The ground-state spin of Fe₈Ni₂ as a sawtooth ring of 5 triangles

Sites 1, 3, 4, 5, 7, 8, 9, 10 are Fe³⁺ (s = 5/2); sites 2, 6 are Ni²⁺ (s = 1). H = Σ J Sᵢ·Sⱼ over 15 bonds (model values, cm⁻¹):
J = 60 on 1–10, 3–4, 4–5, 7–8, 8–9, 9–10
J = 20 on 1–2, 2–3, 5–6, 6–7
J = 10 on 1–3, 1–9, 3–5, 5–7, 7–9
Without diagonalizing, which total spin from 0 to 22 has the least energy E(S)? M is the total Sᶻ.

Bounds, including those in the coupled state's steps, are rounded outwards (lower ones down, upper ones up) unless marked “about”. Differences and the percentage come from the printed bounds.

Lieb–Mattis fails on the loop 1–2–3–1, with its 3 antiferromagnetic bonds. A best collinear state turns 3, 5, 8, 10 down and frustrates 1–2, 1–9, 3–5, 6–7, 7–9, for an energy −2762.5 + 2×287.5 = −2187.5 and |M| = 2. Others tie with it at |M| = 0.

S(A) sums the spins on the sites A, and a ⊗ b → c gives the sizes of two spins and of their sum. In a coupled state Sᵢ acts as gᵢS(A) (projection theorem), with g = 1 at first. Joining A to B adds the energy K times the product S(A)·S(B), where K = Σ J gᵢgⱼ over the bonds between them:
  Align S(1,9) to 5: g = 1/2, inner bonds 10×6.25 = 62.5.
  Align S(2,6) to 2: g = 1/2.
  Align S(3,5) to 5: g = 1/2, inner bonds 10×6.25 = 62.5.
  S(1,9) with S₁₀, 5 ⊗ 5/2 → 5/2: product (8.75 − 30 − 8.75)/2 = −15, K = 2×60×(1/2) = 60, energy −900; g scales by (30 − 15)/8.75 = 12/7 and −5/7.
  S(3,5) with S₄, 5 ⊗ 5/2 → 5/2: product (8.75 − 30 − 8.75)/2 = −15, K = 2×60×(1/2) = 60, energy −900; g scales by (30 − 15)/8.75 = 12/7 and −5/7.
  S(2,6) with S(3,4,5), 2 ⊗ 5/2 → 5/2: product (8.75 − 6 − 8.75)/2 = −3, K = 2×20×(1/2)×(6/7) = 120/7, energy −360/7; g scales by (6 − 3)/8.75 = 12/35 and 23/35.
  S(1,9,10) with S₇, 5/2 ⊗ 5/2 → 5: product (30 − 8.75 − 8.75)/2 = 6.25, K = 10×(6/7) = 60/7, energy 375/7; g scales by 1/2 and 1/2.
  S(2…6) with S₈, 5/2 ⊗ 5/2 → 5: product (30 − 8.75 − 8.75)/2 = 6.25, K = 0, energy 0; g scales by 1/2 and 1/2.
  S(1,7,9,10) with S(2…6,8), 5 ⊗ 5 → 0: product (0 − 30 − 30)/2 = −30, K = 20×(3/35)×(3/7) + 10×(69/245)×(3/7) + 10×(69/245)×(1/2) + 20×(3/35)×(1/2) + 60×(1/2)×(1/2) + 60×(3/7)×(1/2) = 10998/343, energy < −961.9.
So min E ≤ 2×62.5 − 2×900 − 360/7 + 375/7 − 961.9 < −2634.7, with S = 0. A matrix-product state certifies E(0) ≤ −2678.9. Any sector with a lower bound above that is out.

Split H − 130M into solvable pieces, whose minima add up to a lower bound. M′ is a piece's own M:
  20 S₁·S₁₀ − 35M′ is least at 5/2 ⊗ 5/2 → 1: 20×(−7.75) − 35×1 = −190; likewise S₇·S₈
  5 S₃·S₄ − 10M′ is least at 5/2 ⊗ 5/2 → 1: 5×(−7.75) − 10×1 = −48.75; likewise S₄·S₅
  20 S₈·S₉ − 40M′ is least at 5/2 ⊗ 5/2 → 1: 20×(−7.75) − 40×1 = −195; likewise S₉·S₁₀
  10 S₁·S(2,10) − 30M′ is least at 5/2 ⊗ 7/2 → 2: 10×(−9.25) − 30×2 = −152.5; likewise S₇·S(6,8)
  10 S₃·S(2,4) − 30M′ is least at 5/2 ⊗ 7/2 → 2: 10×(−9.25) − 30×2 = −152.5; likewise S₅·S(4,6)
  35 S₄·S(3,5) − 25M′ is least at 5/2 ⊗ 5 → 5/2: 35×(−15) − 25×(5/2) = −587.5
  20 S₈·S(7,9) is least at 5/2 ⊗ 5 → 5/2: 20×(−15) = −300; likewise S₁₀·S(1,9)
  10 S₉·S(8,10) is least at 5/2 ⊗ 5 → 5/2: 10×(−15) = −150
  5 S(1,2,3)² − 40M′ is least at spin 3: 5×12 − 40×3 = −60; likewise S(5,6,7)²
  5 S(1,9,10)² − 25M′ is least at spin 3/2: 5×3.75 − 25×(3/2) = −18.75; likewise S(7,8,9)²
  5 S(3,4,5)² − 25M′ is least at spin 3/2: 5×3.75 − 25×(3/2) = −18.75
Bonds in several pieces get their full J: 2×10 = 20 on 1–2, 2–3; 2×20 + 2×10 = 60 on 1–10, 8–9; 35 + 2×10 + 5 = 60 on 3–4 (and bonds equivalent by symmetry). The pieces' fields total 40 + 35 + 30 + 25 = 130 on 1, 7, 8, 10; 40 + 2×30 = 100 on 2, 6; 40 + 30 + 2×25 + 10 = 130 on 3, 5; 2×30 + 2×25 + 2×10 = 130 on 4; 2×40 + 2×25 = 130 on 9. The field missing on single spins costs at most 2×30×1 = 60. Subtract the squares' s(s+1) terms, 588.75. The sum is −2×190 − 2×48.75 − 2×195 − 2×152.5 − 2×152.5 − 587.5 − 2×300 − 150 − 2×60 − 2×18.75 − 18.75 − 60 − 588.75 = −3640, so at M = S, E(S) ≥ −3640 + 130S. That reaches −2678.9 at S ≈ 7.39, and excludes S ≥ 8.

A moment bound minimizes ⟨H⟩ requiring only ⟨O†O⟩ ≥ 0 for spin polynomials O of a given degree (at degree 3, scalars and vectors on connected sites), and that S² acts as S(S+1) in the moments used. Optimality adds two facts about a sector's lowest state: ⟨[H, Sᵢ·Sⱼ×Sₖ]⟩ = 0, and ⟨[O, [H, O]]⟩ ≥ 0 for O = Σ c Sᵢ·Sⱼ. Certified bounds on E(S) (costs are for S = 0), with a dash where one wasn't run:
S | multiplets | degree 1 (25 moments, <0.1 s) ≥ | degree 2 (560, 0.4 s) ≥ | + optimality (560, 0.8 s) ≥ | + degree 3 (2512, 8 s) ≥ | trial ≤
0 | 22,266 | −3142.6 | −2688.9 | −2687.0 | −2680.4 | −2678.9
1 | 64,441 | −3129.2 | −2681.6 | −2679.7 | −2673.2 | −2671.4
2 | 99,945 | −3102.6 | −2661.6 | – | – | –
3 | 125,559 | −3062.6 | −2626.7 | – | – | –
4 | 139,609 | −3009.2 | −2572.0 | – | – | –
5 | 142,101 | −2942.5 | −2502.3 | – | – | –
6 | 134,541 | −2861.2 | −2418.0 | – | – | –
7 | 119,496 | −2763.9 | −2318.5 | – | – | –
The spins not listed are already excluded.

Degree 1 removes none; degree 2 removes S = 2 to 7; optimality removes none; degree 3 removes S = 1. E(0) is enclosed to 1.5 cm⁻¹ (0.056% of 2678.9). So the ground state has S = 0. The lowest level of another spin lies between −2673.2 + 2678.9 = 5.7 and −2671.4 + 2680.4 = 9 cm⁻¹ higher. In H − hM, no higher spin crosses before h = 5.7 cm⁻¹, about 6.1 T at g = 2 (0.9337 cm⁻¹ per tesla).

Uncertified, symmetrized ⟨Sᵢ·Sⱼ⟩ at S = 0 in the last relaxation (trial state in brackets), for one bond of each symmetry class: −1.48 (−1.45) on 1–2, −4.16 (−4.17) on 1–3, 5.79 (5.80) on 1–9, −7.55 (−7.56) on 1–10, −1.45 (−1.44) on 2–3, −7.46 (−7.46) on 3–4, 6.10 (6.10) on 3–5, −7.13 (−7.13) on 8–9.